The C3–C4 π bond order in 2-chlorofuran from energy bounds alone

2-Chlorofuran, C₄H₃ClO, is the planar ring O–C(Cl)–CH–CH–CH, numbered 1 to 5 in that order, with Cl6 on C2. The ring atoms lie on a circle in the yz plane, with z pointing from its centre to O1 and numbers increasing from +z towards +y, and outside bonds are radial. It has O1–C2 = 1.34, C2–C3 = 1.38, C3–C4 = 1.43, C4–C5 = 1.37, C5–O1 = 1.35, C2–Cl6 = 1.71 and C–H = 1.09 Å. Ĥ is the Coulomb Hamiltonian of 8 π electrons (44 more are frozen) in 6 orbitals: π₁² π₂² π₃² π₄² of Hartree–Fock (RHF) in cc-pVDZ, and the 2 virtual π combinations closest to the STO-3G space. Its rounded integrals define a finite-basis problem, not the continuum one. Energies are in mEh, with totals counted from E(RHF) = −687.550 Eh. The Fock levels are π₁ −664 (58% on O1), π₂ −505 (82% on Cl6), π₃ −403 (38% on C4), π₄ −316 (32% on C5), π₅ 235 (33% on C2) and π₆ 338 (38% on C4). Percentages are uncertified weights of orbitals on atoms and, below, of vectors in excitations i → a of the RHF determinant (only the largest are listed).

ψ is the lowest of 105 ¹A′ states (in Cs), and A is the C3–C4 π bond order, ½(u†v + v†u) summed over spin, for their atomic p_x orbitals u and v. Operators are projected on these states. Atomic orbitals are the valence STO-3G functions, projected on the active orbitals and Löwdin-orthogonalized. Enclose ⟨A⟩ in ψ from the concavity of the lowest energy of Ĥ + λA, using a sharp floor under the second level and these trial states, found anew at each λ in fixed orbitals: Ritz vectors in the Hartree–Fock determinant's Krylov spaces. Bounds are rounded outwards. Widths are taken from the printed bounds; other table entries, intermediate steps and diagnostics use unrounded values.

As exceptions, the worked example's bounds on ⟨A⟩, its δ, each λ* and ratios quoted in the text come from the printed numbers. The Ritz bound U is rounded up, and Temple's L down.

Shell by shell, RHF gives 2×0.0390 (π₁) − 2×0.0062 (π₂) + 2×0.3484 (π₃) − 2×0.1349 (π₄) ≈ 0.493. A's spectrum lies between A₋ = −1 and A₊ = 1. With ψ as a trial state, the lowest ¹A′ level of Ĥ + λ(A − 0.49) obeys E₀(λ) ≤ E₀(0) + λ(⟨A⟩ − 0.49). So ⟨A⟩ is enclosed by a Ritz bound U ≥ E₀(0) and Temple's L = E − σ²/(β − E) ≤ E₀(±λ), where E and σ are a trial state's mean energy and spread. β is the second level (at λ = 0, 40% π₃ → π₅) rounded down, and is proved by an untimed Cholesky factorization after lifting the lowest state. λ is in mEh.

Krylov 4 (4 functions) has U = −49.575. At λ = 50, L = −52.2504 − 18.561²/(259 + 52.2504) ≈ −53.358, so ⟨A⟩ ≥ 0.49 + (−53.358 + 49.575)/50 ≈ 0.414. At λ = −50, L = −49.5246 − 18.340²/(269 + 49.5246) ≈ −50.581, so ⟨A⟩ ≤ 0.49 + (−49.575 + 50.581)/50 ≈ 0.511.
λ | E | σ | β | L | ⟨A⟩
−200 | −64.426 | 39.7 | 276 | −69.049 | ≤ 0.588
−100 | −52.014 | 25.3 | 274 | −53.979 | ≤ 0.535
−50 | −49.525 | 18.3 | 269 | −50.581 | ≤ 0.511
−20 | −49.248 | 15.9 | 266 | −50.052 | ≤ 0.514
−10 | −49.360 | 15.6 | 265 | −50.130 | ≤ 0.546
0 | −49.575 | 15.5 | 264 | −50.337 | –
10 | −49.895 | 15.6 | 263 | −50.674 | ≥ 0.380
20 | −50.320 | 16.0 | 262 | −51.143 | ≥ 0.411
50 | −52.250 | 18.6 | 259 | −53.358 | ≥ 0.414
100 | −57.777 | 25.5 | 254 | −59.865 | ≥ 0.387
200 | −78.315 | 39.5 | 246 | −83.127 | ≥ 0.322

Summed over excited states, the uncertified curvature −E₀″(0) is χ = 2×0.394²/314 (40% π₃ → π₅) + 2×0.102²/650 (43% π₁ → π₅) + 2×0.193²/751 (30% π₃ π₄ → π₅ π₆) + … ≈ 0.00120. If the uncertainty δ = U − L(0) = 0.762 and χ stayed constant, ±λ would give a width of 2δ/λ + χλ, which is least, 0.086, at λ* = √(1.524/0.00120) ≈ 36. Of the actual 0.097, rounding aside, about 62% comes from curvature, 28% from the errors of L and the rest from the error of U.

For each trial space, trying round λ in a range set by λ*, the excitation gap and A's spread, and with the width in units of 0.0297, the distance from RHF's 0.4926 to the uncertified true 0.4629:
trial | dimension | ms each | δ | λ* | best λ tried | lower | upper | width
RHF | 1 | <0.1 | 150 | 500 | ±200 | −0.5 | A₊ | 51
Krylov 2 | 2 | 0.1 | 20 | 180 | ±200 | 0.18 | 0.68 | 17
Krylov 4 | 4 | 0.2 | 0.76 | 36 | ±50 | 0.414 | 0.511 | 3.3
Krylov 6 | 6 | 0.2 | 0.047 | 8.9 | ±10 | 0.451 | 0.474 | 0.77
Krylov 8 | 8 | 0.3 | 0.0029 | 2.2 | ±2 | 0.4601 | 0.4655 | 0.18

From Krylov 4 to Krylov 8, δ shrinks 260-fold and the width 18-fold. The RHF value, 0.49257, is first excluded by Krylov 6, and Krylov 8 proves that correlation in this space lowers ⟨A⟩ by 0.0270 to 0.0325. Of the uncertified shift, −0.0297, changes of occupation (chiefly π₁ −0.011, π₃ −0.042, π₄ −0.069, π₅ +0.076 and π₆ +0.051) supply −0.0158. The other −0.0139 is off-diagonal, A_pq times the density matrix, with its largest terms from π₃–π₅ (2×0.196×(−0.0164) ≈ −0.0064), π₄–π₆ (2×0.221×(−0.00932) ≈ −0.0041) and π₁–π₃ (2×0.117×(−0.0121) ≈ −0.0028).